Spin conditions in density-matrix bounds: FeCH, (11e, 8o)

The model geometry, chosen for the doublet, is linear, with these bond lengths in Å: Fe–C 1.59; C–H 1.11. H is the Coulomb Hamiltonian of 11 electrons in the 8 natural orbitals of a CASSCF/cc-pVDZ solution, averaged equally over ²A₂ and ⁴B₂, with 11 inner orbitals (7 a₁, 2 b₁, 2 b₂) kept full. This finite model is defined by its integrals in double precision, and its lower bounds say nothing about the continuum.

Orbitals (C2v labels; main atomic weights):
1 (a₁): σ(Fe–C); C 2s 59%, Fe 3d 12%, non-valence 10%
2 (a₁): on Fe; Fe 3d 80%, Fe 4s 15%
3 (b₁): π(Fe–C); Fe 3d 61%, C 2p 38%
4 (b₂): π(Fe–C); Fe 3d 58%, C 2p 41%
5 (a₁): Fe 3d
6 (a₂): Fe 3dδ
7 (b₁): π*(Fe–C); C 2p 57%, Fe 3d 38%
8 (b₂): π*(Fe–C); C 2p 56%, Fe 3d 42%

The determinant Φ with occupations |22222100⟩ and unpaired spins up lies at −1300.4793 hartree. E is H's lowest doublet eigenvalue, in millihartree (mEh) from there, and −E will be called the correlation energy. How much does each way of imposing the spin tighten the lower bound, and can the bounds order the doublet and the quartet of this H?

Energy bounds are rounded outwards (lower ones down, upper ones up). The gaps and percentages that follow come from the printed numbers.

⟨H⟩ is linear in the one- and two-electron density matrices (the moments), so its minimum under conditions that every state obeys is a lower bound, here certified in interval arithmetic. The minimizing moments are called the optimum. With annihilators a, occupations n = a†a and their total N, ⟨B†B⟩ ≥ 0 for any linear combination B of monomials aa (D), a†a† (Q) or a†a (G). For aaa (T1) or a†aa (T2), the three-electron terms cancel in ⟨B†B + BB†⟩ ≥ 0. T2′ is ⟨B†B + CC†⟩ ≥ 0, where C is of type a†aa and B adds single annihilators to it.

Full CI (246 ²A₂ functions) gives a state Ψ with the leading weights |22222100⟩ 0.669, |22022120⟩ 0.063, |22202102⟩ 0.061, |22122110⟩ 0.059, |22112111⟩ 0.053, |22212101⟩ 0.040 and occupations 1.998, 1.995, 1.683, 1.702, 1.993, 1.002, 0.324, 0.304. Another doublet lies only about 5.1 mEh higher, so an optimum may resemble a mixture of states more than Ψ. Ψ proves E ≤ −235.47 and is numerically exact, so a lower bound's gap to that is its own slack. The lowest quartet (⁴B₂, led by |22221110⟩ 0.766, |22201112⟩ 0.068) is at most −203.44 and the lowest sextet (⁶A₁, led by |21221111⟩ 0.812, |21211112⟩ 0.082) is at most −152.9.

With only ⟨X(N − 11)⟩ = 0, for X = 1 or a†a, every spin is admitted. ⟨X(S_z − 1/2)⟩ = 0 admits every S ≥ 1/2. ⟨S²⟩ = 3/4 can also be put on spin-averaged moments. One can also fix ⟨S²⟩ together with any S_z of the doublet. In the top component, S_z = 1/2, which is Ψ's and has 6 ↑ and 5 ↓ electrons, ⟨S₋S₊⟩ = 3/4 − 1/2×3/2 = 0, so ⟨XS₊⟩ = 0 as well.

Lower bounds on E, with gaps over the correlation energy (– was not run):
imposed | moments | DQG | DQG+T1 | DQG+T1+T2′ | seconds | ⟨S²⟩ at DQG
no spin | 319 | −271.9 (15%) | −268.5 (14%) | −245.06 (4.1%) | 0.2/0.4/2.4 | 1.26
S², averaged | 319 | −271.4 (15%) | −267.5 (14%) | −243.06 (3.2%) | 0.2/0.4/2.8 | 0.75
S_z = 1/2 alone | 804 | −267.7 (14%) | −262.3 (11%) | – | 1/2.0 | 1.74
S², S_z = 1/2, S₊ | 804 | −262.2 (11%) | −255.20 (8.4%) | −240.31 (2.1%) | 1/1.9/14 | 0.75

The top component closes 26% of the averaged DQG gap.

With S_z = 1/2 alone, the DQG optimum breaks ⟨XS₊⟩ = 0 for X = a†₆↓a₆↑.
term of XS₊ | Ψ | that optimum
a†₁↑a†₆↓a₆↑a₁↓ | 0.000 | 0.000
a†₂↑a†₆↓a₆↑a₂↓ | 0.000 | 0.022
a†₃↑a†₆↓a₆↑a₃↓ | 0.004 | 0.014
a†₄↑a†₆↓a₆↑a₄↓ | −0.004 | 0.005
a†₅↑a†₆↓a₆↑a₅↓ | 0.000 | 0.038
n₆↓ − n₆↑n₆↓ | 0.058 | 0.130
a†₆↓a†₇↑a₇↓a₆↑ | −0.035 | 0.030
a†₆↓a†₈↑a₈↓a₆↑ | −0.023 | 0.016
sum | 0.000 | 0.255

Even in the top component, the DQG optimum violates T1, for example on orbitals 4 [π(Fe–C)] and 8 [π*(Fe–C)]. For B = a₈↓a₈↑a₄↓ (braces are anticommutators), {B†, B} = n₄↓n₈↑n₈↓ + (1−n₄↓)(1−n₈↑)(1−n₈↓) = 1 − n₄↓ − n₈↑ − n₈↓ + n₄↓n₈↑ + n₄↓n₈↓ + n₈↑n₈↓ has the mean 0.005 in Ψ, but −0.014 in that optimum. Alone, this inequality gives E ≥ −262.0, closing 0.7% of the gap.

There too, the DQG optimum violates T2, for example on orbitals 3 [π(Fe–C)], 6 [Fe 3dδ] and 7 [π*(Fe–C)]. For B = a†₆↑a₇↓a₃↓, {B†, B} = n₃↓(1−n₆↑)n₇↓ + (1−n₃↓)n₆↑(1−n₇↓) = n₆↑ − n₃↓n₆↑ + n₃↓n₇↓ − n₆↑n₇↓ has the mean 0.012 in Ψ, but −0.013 in that optimum. Alone, this inequality gains next to nothing.

With averaged moments, the DQG optimum violates T1, for example on orbitals 3 [π(Fe–C)] and 7 [π*(Fe–C)]. For B = a₇↓a₇↑a₃↑, {B†, B} = n₃↑n₇↑n₇↓ + (1−n₃↑)(1−n₇↑)(1−n₇↓) = 1 − n₃↑ − n₇↑ − n₇↓ + n₃↑n₇↑ + n₃↑n₇↓ + n₇↑n₇↓ has the mean 0.004 in the averaged Ψ, but −0.018 in that optimum.

The quartet is bounded with averaged moments and ⟨S²⟩ = 15/4. With the top component's bounds and the two trial energies, that encloses its height above the doublet.
conditions | quartet ≥ | at least | at most
DQG | −261.7 | −261.7 − (−235.47) = −26.23 | −203.44 − (−262.2) = 58.76
DQG+T1 | −258.0 | −258.0 − (−235.47) = −22.53 | −203.44 − (−255.20) = 51.76
DQG+T1+T2′ | −234.7 | −234.7 − (−235.47) = 0.77 | −203.44 − (−240.31) = 36.87
DQG+T1+T2′ proves that the doublet is the lower of the two in these orbitals.